Two-electron density-matrix bounds for quartet MnO₂, (15e, 10o)

The model geometry, chosen for the quartet, is C2v, with these bond lengths in Å: each Mn–O 1.58. Angle: O1–Mn–O2 126°. H is the Coulomb Hamiltonian of 15 electrons in the 10 natural orbitals of a ⁴B₁ CASSCF/cc-pVDZ solution, with 13 inner orbitals (7 a₁, 2 b₁, 4 b₂) kept full. This finite model is defined by its integrals in double precision, and its lower bounds say nothing about the continuum.

Orbitals (C2v labels; main atomic weights):
1 (b₂): σ(Mn–O); O 2p 78%, Mn 3d 20%
2 (a₁): nonbonding; O 2p 88%, Mn 3d 10%
3 (a₁): π(Mn–O); O 2p 68%, Mn 3d 30%
4 (b₂): nonbonding; O 2p 99%
5 (a₂): π(Mn–O); Mn 3d 55%, O 2p 45%
6 (b₁): π(Mn–O); O 2p 79%, Mn 3d 20%
7 (a₁): π*(Mn–O); Mn 3d 61%, O 2p 28%
8 (a₁): Mn 3d
9 (b₁): π*(Mn–O); Mn 3d 80%, O 2p 19%
10 (a₂): π*(Mn–O); O 2p 55%, Mn 3d 45%

The determinant Φ with occupations |2222221110⟩ and unpaired spins up lies at −1299.2470 hartree. E is H's lowest quartet eigenvalue, in millihartree (mEh) from there, and −E will be called the correlation energy. How closely does each positivity condition bound E, and what does it forbid?

Energy bounds are rounded outwards (lower ones down, upper ones up). The gaps and percentages that follow come from the printed numbers, and are rounded down where marked ≥.

⟨H⟩ is linear in the one- and two-electron density matrices (the moments), so its minimum under conditions that every state obeys is a lower bound, here certified in interval arithmetic. The minimizing moments are called the optimum. With annihilators a, occupations n = a†a and their total N, ⟨B†B⟩ ≥ 0 for any linear combination B of monomials aa (D), a†a† (Q) or a†a (G). For aaa (T1) or a†aa (T2), the three-electron terms cancel in ⟨B†B + BB†⟩ ≥ 0. T2′ is ⟨B†B + CC†⟩ ≥ 0, where C is of type a†aa and B adds single annihilators to it. The moments are averaged over the quartet (Ψ's below, too), and obey the sum rules ⟨S²⟩ = 15/4 and ⟨X(N − 15)⟩ = 0 for X = 1 or a†a. So the 15 electrons form 30 singlet and 75 triplet pairs, and the 5 holes 5/2 and 15/2. The 722 distinct moments fill blocks of these sizes.
operators | A₁ | A₂ | B₁ | B₂
D, Q, spin 0 | 19 | 12 | 12 | 12
D, Q, spin 1 | 9 | 12 | 12 | 12
G, spin 0 | 28 | 24 | 24 | 24
G, spin 1 | 28 | 24 | 24 | 24
T1, spin 1/2 | 84 | 82 | 82 | 82
T1, spin 3/2 | 24 | 32 | 32 | 32
T2, spin 1/2 | 256 | 248 | 248 | 248
T2, spin 3/2 | 108 | 114 | 114 | 114

H couples Φ by V = 120 mEh to a function with occupations |2222201112⟩ that lies Δ = 456 above it, so those two alone reach about Δ/2 − √(V² + Δ²/4) = −30. Full CI (464 ⁴B₁ functions) gives a state Ψ with the leading weights |2222221110⟩ 0.758, |2222201112⟩ 0.031, |2222111121⟩ 0.031, |2222021112⟩ 0.027, |2221212111⟩ 0.023, |2222121111⟩ 0.017 and occupations 1.986, 1.976, 1.960, 1.943, 1.831, 1.819, 1.095, 1.038, 1.030, 0.323. Another quartet lies only about 39 mEh higher, so an optimum may resemble a mixture of states more than Ψ. Ψ proves E ≤ −167.12 and is numerically exact, so a lower bound's gap to that is its own slack. Among cheaper upper bounds, CISD (101 functions) gives −133, CISDT (304 functions) gives −159.1 and CISDTQ (442 functions) gives −166.04, with excitations counted by orbital occupations.

In the ladder, Pauli caps each spin orbital at one electron. An eigenvalue is the least value of a condition's mean square over B with coefficients of norm 1, and the last column has those below −10⁻⁵ of the next two conditions, at each optimum.
conditions | E ≥ | gap | gap over −E | seconds | eigenvalues
D | −17571 | 17403.88 | 10414% | 0.1 | Q −6.5, G −49
D+Pauli | −14610 | 14442.88 | 8642% | 0.2 | Q −1.0, G −12
DQ | −690 | 522.88 | 313% | 0.2 | G −1.1, T1 −0.37
DG | −308.3 | 141.18 | 84% | 0.2 | Q −0.30, T1 −0.14
DQG | −199.0 | 31.88 | 19% | 0.3 | T1 −0.049, T2 −0.081
DQG+T1 | −196.5 | 29.38 | 18% | 0.7 | T2 −0.042, T2′ −0.048
DQG+T2 | −181.14 | 14.02 | 8.4% | 6.0 | T1 −0.015, T2′ −0.015
DQG+T1+T2 | −180.91 | 13.79 | 8.3% | 6.8 | T2′ −0.014
DQG+T1+T2′ | −176.35 | 9.23 | 5.5% | 6.8 | –

D alone lets orbital 2 [nonbonding] hold 4.44 electrons, and Pauli closes 17% of the D gap.

The D+Pauli optimum violates Q, for example on orbitals 1 [σ(Mn–O)] and 6 [π(Mn–O)]. For B = a†₁↑a†₆↑, B†B = (1−n₁↑)(1−n₆↑) = 1 − n₁↑ − n₆↑ + n₁↑n₆↑ has the mean 0.002 in Ψ, but −1.000 in that optimum. In all, Q closes 96% of the D+Pauli gap. Imposing this inequality alone gains next to nothing. All of Q on these 2 orbitals gives E ≥ −14587, or 0.2% of the gain from Q.

The DQ optimum violates G, for example on orbitals 4 [nonbonding] and 9 [π*(Mn–O)]. For B = a†₄↑a₉↑, B†B = (1−n₄↑)n₉↑ = n₉↑ − n₄↑n₉↑ has the mean 0.010 in Ψ, but −0.268 in that optimum. In all, G closes 94% of the DQ gap. Imposing this inequality alone gives E ≥ −688, or 0.4% of the gain from G. All of G on these 2 orbitals gives E ≥ −687, or 0.6% of that gain.

The DG optimum violates Q, for example on orbitals 6 [π(Mn–O)] and 9 [π*(Mn–O)]. Take B₁ = a†₆↑a†₆↓ and B₂ = a†₉↑a†₉↓.
rounded mean of | Ψ | DG
B₁†B₁ = (1−n₆↑)(1−n₆↓) = 1 − n₆↑ − n₆↓ + n₆↑n₆↓ | 0.040 | 0.015
B₂†B₂ = (1−n₉↑)(1−n₉↓) = 1 − n₉↑ − n₉↓ + n₉↑n₉↓ | 0.027 | −0.015
B₁†B₂ = a₆↓a₆↑a†₉↑a†₉↓ = a†₉↑a†₉↓a₆↓a₆↑ | −0.008 | −0.105
The last column's −0.015 for B₂ is already impossible, and the cross term makes it worse. For B = B₁ + B₂, ⟨B†B⟩ = 0.015 − 0.015 − 2×0.105 = −0.210, against 0.051 in Ψ. In all, Q closes 77% of the DG gap. Imposing this 2×2 block alone gives E ≥ −307.8, or 0.5% of the gain from Q. All of Q on these 2 orbitals gives E ≥ −305.7, or 2.4% of that gain.

The DQG optimum violates T1, for example on orbitals 6 [π(Mn–O)] and 9, 10 [π*(Mn–O)]. Take B₁ = a₁₀↓a₁₀↑a₆↑ and B₂ = a₉↓a₉↑a₆↑ (braces are anticommutators).
rounded mean of | Ψ | DQG
{B₁†, B₁} = n₆↑n₁₀↑n₁₀↓ + (1−n₆↑)(1−n₁₀↑)(1−n₁₀↓) = 1 − n₆↑ − n₁₀↑ − n₁₀↓ + n₆↑n₁₀↑ + n₆↑n₁₀↓ + n₁₀↑n₁₀↓ | 0.052 | 0.058
{B₂†, B₂} = n₆↑n₉↑n₉↓ + (1−n₆↑)(1−n₉↑)(1−n₉↓) | 0.033 | 0.015
{B₁†, B₂} = [n₆↑ + (1−n₆↑)]a†₁₀↑a†₁₀↓a₉↓a₉↑ = a†₁₀↑a†₁₀↓a₉↓a₉↑ | 0.006 | −0.046
In the last column the cross term's size exceeds the Cauchy–Schwarz limit √(0.058×0.015) = 0.029. For B = B₁ + B₂, ⟨B†B + BB†⟩ = 0.058 + 0.015 − 2×0.046 = −0.019, against 0.097 in Ψ. In all, T1 closes 7.8% of the DQG gap. Imposing this 2×2 block alone gains next to nothing. All of T1 on these 3 orbitals gives E ≥ −198.8, or 8.0% of the gain from T1.

The DQG optimum violates T2, for example on orbitals 6 [π(Mn–O)], 8 [Mn 3d] and 9 [π*(Mn–O)]. Take B₁ = a†₉↓a₈↓a₈↑ and B₂ = a†₆↓a₈↓a₈↑.
rounded mean of | Ψ | DQG
{B₁†, B₁} = n₈↑n₈↓(1−n₉↓) + (1−n₈↑)(1−n₈↓)n₉↓ = n₉↓ + n₈↑n₈↓ − n₈↑n₉↓ − n₈↓n₉↓ | 0.017 | 0.043
{B₂†, B₂} = (1−n₆↓)n₈↑n₈↓ + n₆↓(1−n₈↑)(1−n₈↓) | 0.010 | −0.002
{B₁†, B₂} = −[n₈↑n₈↓ − (1−n₈↑)(1−n₈↓)]a†₆↓a₉↓ = (1 − n₈↑ − n₈↓)a†₆↓a₉↓ | −0.003 | −0.041
The last column's −0.002 for B₂ is already impossible, and the cross term makes it worse. For B = B₁ + B₂, ⟨B†B + BB†⟩ = 0.043 − 0.002 − 2×0.041 = −0.041, against 0.021 in Ψ. In all, T2 closes 56% of the DQG gap. Imposing this 2×2 block alone gives E ≥ −198.8, or 1.1% of the gain from T2. All of T2 on these 3 orbitals gives E ≥ −198.8, or 1.1% of that gain.

The DQG+T1 optimum violates T2, for example on orbitals 3, 5 [π(Mn–O)] and 7, 10 [π*(Mn–O)]. Take B₁ = a†₅↓a₇↑a₃↓ and B₂ = a†₁₀↓a₇↓a₇↑.
rounded mean of | Ψ | DQG+T1
{B₁†, B₁} = n₃↓(1−n₅↓)n₇↑ + (1−n₃↓)n₅↓(1−n₇↑) = n₅↓ − n₃↓n₅↓ + n₃↓n₇↑ − n₅↓n₇↑ | 0.046 | 0.055
{B₂†, B₂} = n₇↑n₇↓(1−n₁₀↓) + (1−n₇↑)(1−n₇↓)n₁₀↓ | 0.042 | 0.002
{B₁†, B₂} = −[n₇↑ + (1−n₇↑)]a†₃↓a†₁₀↓a₇↓a₅↓ = −a†₃↓a†₁₀↓a₇↓a₅↓ | 0.012 | 0.026
In the last column the cross term's size exceeds the Cauchy–Schwarz limit √(0.055×0.002) = 0.010. For B = B₁ − 2B₂, ⟨B†B + BB†⟩ = 0.055 + 4×0.002 − 4×0.026 = −0.041, against 0.166 in Ψ. In all, T2 closes 53% of the DQG+T1 gap. Imposing this 2×2 block alone gains next to nothing. All of T2 on these 4 orbitals gives E ≥ −196.1, or 2.6% of the gain from T2.

T2′ closes 33% of the DQG+T1+T2 gap. Its eigenvalue −0.014 at that optimum belongs to B = 0.75 a₅↑ + 0.17 a†₅↓a₁₀↓a₁₀↑ − 0.16 a₁₀↑ − 0.14 n₁₀↑a₅↑ − 0.13 a†₆↓a₁₀↑a₉↓ + …

The optima's moments, here and above, are uncertified. In this selection, n with no arrow counts both spins, and S is an orbital's spin.
rounded mean of | Ψ | DQG+T1+T2′ | DQG+T1 | DQG | DQ
n₁ | 1.986 | 1.986 | 1.984 | 1.986 | 1.989
n₂ | 1.976 | 1.970 | 1.968 | 1.971 | 1.835
n₃ | 1.960 | 1.943 | 1.932 | 1.939 | 1.676
n₄ | 1.943 | 1.925 | 1.903 | 1.919 | 1.489
n₅ | 1.831 | 1.814 | 1.815 | 1.819 | 1.481
n₆ | 1.819 | 1.814 | 1.813 | 1.799 | 1.875
n₇ | 1.095 | 1.021 | 1.001 | 1.002 | 1.550
n₈ | 1.038 | 1.076 | 1.084 | 1.085 | 1.308
n₉ | 1.030 | 1.058 | 1.067 | 1.042 | 1.278
n₁₀ | 0.323 | 0.393 | 0.433 | 0.437 | 0.519
a†₁₀↑a†₁₀↓a₆↓a₆↑ | −0.153 | −0.130 | −0.136 | −0.123 | 0.016
a†₁₀↑a†₁₀↓a₅↓a₅↑ | −0.150 | −0.151 | −0.178 | −0.169 | −0.448
a†₆↑a†₆↓a₅↓a₅↑ | 0.030 | 0.027 | 0.034 | 0.029 | −0.009
S₈·S₉ | 0.219 | 0.189 | 0.197 | 0.209 | 0.000
S₇·S₈ | 0.218 | 0.202 | 0.213 | 0.213 | 0.059

So −176.35 ≤ E ≤ −167.12. CISD provably holds at least 133/199.0 ≥ 66.8% of the correlation energy by DQG, and 133/176.35 ≥ 75.4% by DQG+T1+T2′.